How many s, p, d, f and g electrons does Hg³⁰⁺ have?

Hg³⁰⁺ (tin-like mercury) has 50 electrons and a fixed nucleus, with H = Σᵢ(−½∇ᵢ² − 80/rᵢ) + W (continuum, nonrelativistic, atomic units), where W sums 1/rᵢⱼ over 1225 pairs. Let n count the electrons with orbital angular momentum l. Bound ⟨n⟩ in an exact ground state, of energy E.

Bounds are rounded outwards (lower ones down, upper ones up). The gap and percentages come from the printed numbers.

The Hartree–Fock determinant [Kr] 4d¹⁰ 4f⁴ ⁵I gives E ≤ −17965. So for any number t, a lower bound L on H + tn gives, in the ground state, t⟨n⟩ ≥ L − E ≥ L + 17965. Smearing the 50 electrons to Gaussians of width s lowers their repulsion, and their difference from a screening charge (charges q shaped like exp(−r²/a²)) has a positive Coulomb energy. Dropping that square gives Onsager's inequality W ≥ Σᵢu(rᵢ) − D, with u(r) = maxₛ[Σq erf(r/√(a² + s²))/r − 1/(√(2π)s)] and D = ΣΣqq′/√(π(a² + a′²)). That leaves independent electrons, whose lowest levels we add up. At t = 0, (q, a) = (1.6, 0.018), (5.8, 0.051), (15.7, 0.13), (26.7, 0.34) gives D ≤ 5007.46 (the unrounded sum of self-energies near 56.7, 263, 756, 836 and cross terms near 194, 216, 142, 736, 508, 1299). At a few radii, with one term for each Gaussian and the smeared electron's self-energy last, adding the terms as rounded:

r | best s | u(r) | screened charge 80 − ru
0.01 | 0.013 | 76 + 123 + 135 + 89 − 31 = 392 | 76.1
0.02 | 0.015 | 62 + 118 + 134 + 88 − 27 = 375 | 72.5
0.05 | 0.024 | 31.4 + 91.7 + 127.9 + 87.8 − 16.6 = 322.2 | 63.9
0.1 | 0.038 | 16.0 + 56.5 + 110.5 + 85.6 − 10.5 = 258.1 | 54.2
0.2 | 0.065 | 8.0 + 29.0 + 74.4 + 78.2 − 6.1 = 183.5 | 43.3
0.5 | 0.16 | 3.20 + 11.60 + 31.38 + 50.20 − 2.49 = 93.89 | 33.1
1 | 0.40 | 1.60 + 5.80 + 15.69 + 26.51 − 1.00 = 48.60 | 31.4

Lower bounds on the filled levels of −½∇² − 80/r + u are 1s² −2823.40, 2s² −511.03, 2p⁶ −494.72, 3s² −152.39, 3p⁶ −144.46, 3d¹⁰ −129.35, 4s² −61.06, 4p⁶ −57.48, 4d¹⁰ −50.84, 4f⁴ −42.10, so E ≥ −13246.02 − 5007.46 ≥ −18254. That gap, 289 or 1.6% of the upper bound's size, gets divided by t, so t can't be small, while a large t distorts the atom.

The term tn shifts every level of one l by t, so t > 0 bounds the count from below and t < 0 from above. Each time the screening is refitted and the levels are refilled. An l that the determinant leaves empty is only lowered. The table has the best t tried from a round series, and, if that gives information, a smaller and a larger one.

l | t | L | count
s | 150 | −17394 | ≥ 3.8
s | 300 | −16794 | ≥ 3.9
s | 700 | −15639 | ≥ 3.3
s | −20 | −18433 | ≤ 23.4
s | −50 | −18808 | ≤ 16.9
s | −100 | −19990 | ≤ 20.3
p | 50 | −17561 | ≥ 8.0
p | 100 | −16961 | ≥ 10.0
p | 200 | −16311 | ≥ 8.2
p | −20 | −18644 | ≤ 34.0
p | −50 | −19440 | ≤ 29.5
p | −100 | −21121 | ≤ 31.6
d | 50 | −17666 | ≥ 5.9
d | 100 | −17168 | ≥ 7.9
d | 200 | −17056 | ≥ 4.5
d | −20 | −18672 | ≤ 35.4
d | −50 | −19499 | ≤ 30.7
d | −100 | −21099 | ≤ 31.4
f | 10000 | −18208 | ≥ −0.1 (no information)
f | −20 | −18445 | ≤ 24.0
f | −50 | −18982 | ≤ 20.4
f | −100 | −20082 | ≤ 21.2
g | −15 | −18254 | ≤ 19.3
g | −30 | −18285 | ≤ 10.7
g | −70 | −18979 | ≤ 14.5

With the p levels raised by 100, (q, a) = (1.7, 0.018), (6.3, 0.054), (16.2, 0.14), (25.6, 0.34) gives D ≤ 5019.58 and, per electron, the lower bounds 1s² −2824.28, 2s² −511.28, 2p⁶ −395.21, 3s² −151.75, 3d¹⁰ −128.83, 4s² −60.78, 4d¹⁰ −50.56, 3p⁶ −43.88, 4f¹⁰ −41.67, so H + tn ≥ −11941.32 − 5019.58 ≥ −16961. Compared with t = 0, the filling has 6 more in 4f, with 6 fewer in 4p. Hence the p count is ≥ (−16961 + 17965)/100 ≥ 10.0.

With the d levels raised by 100, (q, a) = (1.7, 0.018), (6.3, 0.053), (17.3, 0.15), (24.5, 0.36) gives D ≤ 4867.94 and, per electron, the lower bounds 1s² −2830.66, 2s² −517.20, 2p⁶ −501.39, 3s² −154.81, 3p⁶ −147.12, 4s² −61.99, 4p⁶ −58.46, 4f¹⁴ −42.99, 5s² −32.67, 3d⁸ −32.66, so H + tn ≥ −12299.62 − 4867.94 ≥ −17168. Compared with t = 0, the filling has 10 more in 4f and 2 more in 5s, with 2 fewer in 3d and 10 fewer in 4d. Hence the d count is ≥ (−17168 + 17965)/100 ≥ 7.9.

With the g levels lowered by 30, (q, a) = (1.8, 0.019), (6.5, 0.054), (16.9, 0.14), (24.3, 0.38) gives D ≤ 4851.94 and, per electron, the lower bounds 1s² −2825.35, 2s² −514.67, 2p⁶ −498.09, 3s² −156.29, 3p⁶ −148.38, 3d¹⁰ −133.42, 4s² −63.44, 4p⁶ −59.88, 4d¹⁰ −53.33, 5g⁴ −51.77, so H + tn ≥ −13432.18 − 4851.94 ≥ −18285. Compared with t = 0, the filling has 4 more in 5g, with 4 fewer in 4f. Hence the g count is ≤ (−18285 + 17965)/(−30) ≤ 10.7.

Taking the best rows, and that each count lies between 0 and 50:

l | determinant | certified
s | 2 + 2 + 2 + 2 | 3.9 to 16.9
p | 6 + 6 + 6 | 10.0 to 29.5
d | 10 + 10 | 7.9 to 30.7
f | 4 | 0.0 to 20.4
g | 0 | 0.0 to 10.7

The lower bounds account for 21.8 of the 50 electrons, or 44%. The table shows a positive mean count for s, p and d, and leaves that open for f and g.